Is there a gap in a qubit chain with the move 001 ↔ 100?

Each site of an infinite chain has the states |0⟩, |1⟩, and H = Σhᵢ, where hᵢ acts on 3 consecutive sites as P₁ + 2P₂, with orthogonal projectors on
P₁: |001⟩ − |100⟩
P₂: |110⟩
Bound Δ, the infimum of the positive spectrum over all finite defects and domain walls between zero-energy states.

Lower bounds on the levels εₘ are rounded down.

The moves conserve the count N(1). Up to period 3, the repeating patterns on which no term acts are 0, 1 and 01.

On 4 sites, h₁+h₂ splits the strings on which it acts into connected classes:
0001 0100 (and 1 more with this spectrum): [[1,−1], [−1,1]]/2, eigenvalues 0, 1
0011 1001 1100: [[1,−1,0], [−1,2,−1], [0,−1,5]]/2, characteristic polynomial 4x³ − 16x² + 15x − 2, eigenvalues 0.159, 1.18, 2.66
0110 (and 2 more with this spectrum): 2

On 5 sites, h₁+h₂+h₃ has these classes:
00001 00100 10000 (and 1 more with this spectrum): [[1,−1,0], [−1,2,−1], [0,−1,1]]/2, eigenvalues 0, 1/2, 3/2
00010 01000: [[1,−1], [−1,1]]/2, eigenvalues 0, 1
00011 01001 01100: [[1,−1,0], [−1,2,−1], [0,−1,5]]/2, characteristic polynomial 4x³ − 16x² + 15x − 2, eigenvalues 0.159, 1.18, 2.66
00110 10010 11000: [[5,−1,0], [−1,2,−1], [0,−1,5]]/2, characteristic polynomial (2x − 5)(2x² − 7x + 4), eigenvalues (7 − √17)/4, 5/2, (7 + √17)/4
00111 10011 11001 11100: [[1,−1,0,0], [−1,2,−1,0], [0,−1,6,−1], [0,0,−1,5]]/2, characteristic polynomial 2x⁴ − 14x³ + 31x² − 23x + 3, eigenvalues 0.164, 1.20, 2.25, 3.39
01101 (and 6 more with this spectrum): 2

Lower bounds. Let εₘ be the least nonzero level of m consecutive terms with open ends. Terms more than 2 apart commute, so their products are ≥ 0, and ‖h‖ ≤ 2. Squaring the block and adding its translates, as Knabe did, then gives Δ ≥ (mεₘ − 2² × 2)/(m − 2), which no length below makes positive. A semidefinite program also looks for a γ for which H² − γH splits into positive m-term pieces and positive distant products, so Δ ≥ γ.
m | largest matrix | εₘ ≥ | in the class of | unknowns in the program | γ | seconds
3 | 4 | 0.1593 | 00011 | 11 | fails (≈ −0.24) | 0.04
4 | 6 | 0.0865 | 001011 | 36 | fails (≈ −0.017) | 0.06
5 | 10 | 0.0865 | 0001011 | 108 | none | 0.1
6 | 15 | 0.0542 | 00101011 | 302 | none | 0.2
7 | 21 | 0.0542 | 000101011 | – | not run | 0.1
8 | 35 | 0.0370 | 0010101011 | – | not run | 0.2
9 | 56 | 0.0370 | 00010101011 | – | not run | 0.3

Upper bounds. H maps a finite defect in such patterns only to other shapes and positions of it, and any positive level among these is at least Δ (z is the Bloch phase per step, tried at ±1). A search of dozens of defects for low levels gave these examples:
- …111 00 111… only hops, in steps of 1. On it 2H = 6 − z − z⁻¹. At z = 1 this is 2.
- …000 1 000… only hops, in steps of 2. On it 2H = 2 − z − z⁻¹. Its rank is 0 at z = 1 but 1 at z = −1. So a band rises continuously from zero, as about 2.0 times the squared change in wave number.

Hence Δ = 0, and no block of any length could give a positive bound.